Moment hierarchy for the transverse-field Ising ferromagnet on the bilayer triakis triangular lattice, J = (−1, −1, −1, −1), h = 5

Spins 1/2 with Pauli matrices X, Y, Z sit on the infinite bilayer triakis triangular lattice. Its 2D cell has six sites (A1, A2, B1 to B4), and A1(1,0) is A1 shifted by (1,0) cells. Each cell's 21 bonds form four symmetry classes:
class 1, J₁ = −1: A1–A1(1,0), A1–A1(0,1), A1–A1(1,−1), A2–A2(1,0), A2–A2(0,1), A2–A2(1,−1) (in a layer, making separate nets)
class 2, J₂ = −1: A1–B1, A1–B1(0,−1), A1–B1(1,−1), A1–B3, A1–B3(−1,0), A1–B3(0,−1), A2–B2, A2–B2(0,−1), A2–B2(1,−1), A2–B4, A2–B4(−1,0), A2–B4(0,−1) (in a layer, making separate nets)
class 3, J₃ = −1: A1–A2 (rungs, making dimers)
class 4, J₄ = −1: B1–B2, B3–B4 (rungs, making dimers)
H = Σ J ZᵢZⱼ − h Σ Xᵢ counts each bond once, with h = 5. Bound the ground-state energy per site, e.

Bounds and proved ranges are rounded outwards (lower ends down, upper ends up). Gaps and percentages come from the printed numbers.

Let z₁, z₂, z₃, z₄ be the means of ⟨ZZ⟩ over each class and x(A), x(B) those of ⟨X⟩ over each letter's sites. Then e = −z₁ − 2z₂ − (1/6)z₃ − (1/3)z₄ − (5/3)x(A) − (10/3)x(B). Squares give a first bound. Products are symmetrized, so that anticommuting strings cancel, and a string outside H is bounded by ±1.
Call A1 site 0 and A1(1,0), A1(−1,0), A1(0,1), A1(0,−1), A1(1,−1), A1(−1,1), B1, B3, B1(0,−1), B3(−1,0), B3(0,−1), B1(1,−1), A2 sites 1 to 13, with T₁ = Z₀Z₁+Z₀Z₂+Z₀Z₃+Z₀Z₄+Z₀Z₅+Z₀Z₆, T₂ = Z₀Z₇+Z₀Z₈+Z₀Z₉+Z₀Z₁₀+Z₀Z₁₁+Z₀Z₁₂, T₃ = Z₀Z₁₃ and T₄ = X₀. For V = −1.42 + 0.16 T₁ + 0.1 T₃ + T₄,
  0 ≤ V² = 2.0164 − 0.4544 T₁ − 0.284 T₃ − 2.84 T₄ + 0.0256 T₁² + 0.032 T₁T₃ + 0.32 T₁T₄ + 0.01 T₃² + 0.2 T₃T₄ + T₄².
On average T₁ = 6z₁, T₃ = z₃, T₄ = x(A), T₁² ≤ 24 + 12z₁, T₁T₃ ≤ 6, T₁T₄ = 0, T₃² = 1, T₃T₄ = 0 and T₄² = 1, so −2.4192 z₁ − 0.284 z₃ − 2.84 x(A) ≥ −3.8328.
Call B1 site 0 and A1, A1(0,1), A1(−1,1), B2 sites 1 to 4, with T₁ = Z₀Z₁+Z₀Z₂+Z₀Z₃, T₂ = Z₀Z₄ and T₃ = X₀. For V = −1.18 + 0.2 T₁ + 0.1 T₂ + T₃,
  0 ≤ V² = 1.3924 − 0.472 T₁ − 0.236 T₂ − 2.36 T₃ + 0.04 T₁² + 0.04 T₁T₂ + 0.4 T₁T₃ + 0.01 T₂² + 0.2 T₂T₃ + T₃².
On average T₁ = 3z₂, T₂ = z₄, T₃ = x(B), T₁² = 3 + 6z₁, T₁T₂ ≤ 3, T₁T₃ = 0, T₂² = 1, T₂T₃ = 0 and T₃² = 1, so 0.24 z₁ − 1.416 z₂ − 0.236 z₄ − 2.36 x(B) ≥ −2.6424.
Multiplying by 0.5535 and 1.412 and adding gives e ≥ −5.85253 + R, with the remainder R = 0.00015 z₁ − 0.00061 z₂ − 0.00948 z₃ − 0.00011 z₄ − 0.09473 x(A) − 0.00102 x(B) (rounded away from zero). Since z₁ ≥ −1, z₂ ≤ 1, z₃ ≤ 1, z₄ ≤ 1, x(A) ≤ 1 and x(B) ≤ 1, R ≥ −0.1061. So e ≥ −5.9587.

Any state bounds e from above. These repeat a unit along the given cell vectors, perhaps with commuting or disjoint gates on top, so that interval arithmetic can evaluate them on the infinite lattice.
optimized unit | repeated by | e ≤
six unentangled spins | (1,0) (0,1) | −5.5483
six spins with 21 commuting gates exp(−iθSᶻSᶻ), one a bond, in local axes | (1,0) (0,1) | −5.5685
one 16-site and one 2-site cluster | (1,0) (1,−3) | −5.5618
two 12-site clusters joined by four 4-site and four 2-site gates | (2,−2) (1,1) | −5.5665

The matrix ⟨P†Q⟩ over any list of operators is positive semidefinite in every state. A ground state averaged over symmetries keeps its energy, so entries can be equated under translations and 24 point operations, and many vanish or coincide by spin symmetries and time reversal. Optimizing over the remaining entries, or moments, is a semidefinite program, whose dual certificate is verified in interval arithmetic. Lists are centred on A1 and B1, with 1 included, and reach is the sum of an operator's sites' distances from the centre, in bonds. For example, with A1, A1(1,0), B1, A2 as sites 0 to 3, the matrix's real part includes
P \ Q | Z₀ | Z₁ | Z₂ | Z₃ | iY₀
Z₀ | 1 | z₁ | z₂ | z₃ | x(A)
Z₁ | z₁ | 1 | ⟨Z₁Z₂⟩ | ⟨Z₁Z₃⟩ | 0
Z₂ | z₂ | ⟨Z₁Z₂⟩ | 1 | ⟨Z₂Z₃⟩ | 0
Z₃ | z₃ | ⟨Z₁Z₃⟩ | ⟨Z₂Z₃⟩ | 1 | 0
iY₀ | x(A) | 0 | 0 | 0 | 1

rung | operators added (how many at each centre) | moments | e ≥ | relative gap to −5.5685 | seconds
1 | X, Y, Z to reach 1 (42+15); H's own bond strings to reach 1 (13+4) | 59 | −5.6432 | 1.3% | <0.1
2 | X, Y, Z to reach 2 (168+87); H's own bond strings to reach 2 (31+7) | 275 | −5.6084 | 0.72% | 0.3
3 | other Pauli strings on bonds to reach 2 (248+56) | 1218 | −5.5789 | 0.19% | 2
4 | X, Y, Z to reach 3 (402+267); H's own bond strings to reach 4 (157+73) | 2810 | −5.5761 | 0.14% | 21

Starting from rung 3's −5.5789, each group of operators is either dropped or extended by one shell, and the extensions' gains were used to choose rung 4:
operators | e ≥ if dropped | next reach (how many) | moments | e ≥ if extended
X, Y, Z | −5.5963 | 3 (402+267) | 2042 | −5.5763
H's own bond strings | −5.5789 | 3 (97+40) | 1632 | −5.5786
other Pauli strings on bonds | −5.6084 | not run | – | –
Dropping other Pauli strings on bonds costs most, 0.0295 or 284% of that rung's gap. Of the extensions that were run, that of X, Y, Z gains most, 0.0026 or 25% of that rung's gap.

Rung 4 raises the −5.9587 worked out above to −5.5761, with a separate certificate that isn't printed. So −5.5761 ≤ e ≤ −5.5685, which is 0.0202 to 0.0278 below the unentangled state's −5.5483. Quantum Monte Carlo on 864 sites at temperature 1/10 gives an uncertified −5.5708 ± 0.0012. Minimizing and maximizing a mean under rung 3 and e ≤ −5.5685 bounds it too.
symmetry-averaged mean | rung 4, uncertified | best trial state | proved range
z₁ | 0.748 | 0.758 | 0.659 to 0.819
z₂ | 0.463 | 0.465 | 0.392 to 0.529
z₃ | 0.748 | 0.758 | not run
z₄ | 0.320 | 0.320 | not run
x(A) | 0.501 | 0.489 | not run
x(B) | 0.851 | 0.849 | 0.806 to 0.891
ZZ on A1–B2 (2 steps) | 0.450 | not run | 0.373 to 0.520
ZZ on A1–B1(1,0) (2 steps) | 0.448 | not run | 0.370 to 0.518
ZZ on A1–B2(1,0) (3 steps) | 0.446 | not run | 0.366 to 0.520
ZZ on A1–B2(0,1) (3 steps) | 0.446 | not run | not run
ZZ on A1–B2(2,0) (4 steps) | 0.445 | not run | not run

At other values of h, rung 3 and a state with commuting gates, its repeating unit and angles chosen afresh for each row, give these bounds, beside some of the rung's uncertified means:
h | e ≥ | e ≤ | relative gap | x(A) | x(B) | ZZ on A1–B2
2 | −3.8744 | −3.8740 | 0.010% | 0.16 | 0.46 | 0.87
3 | −4.3156 | −4.3138 | 0.042% | 0.26 | 0.64 | 0.74
4 | −4.8919 | −4.8869 | 0.10% | 0.38 | 0.76 | 0.59
6 | −6.3591 | −6.3411 | 0.28% | 0.64 | 0.91 | 0.31
7 | −7.2207 | −7.1943 | 0.37% | 0.79 | 0.95 | 0.17
9 | −9.1219 | −9.1092 | 0.14% | 0.96 | 0.99 | 0.03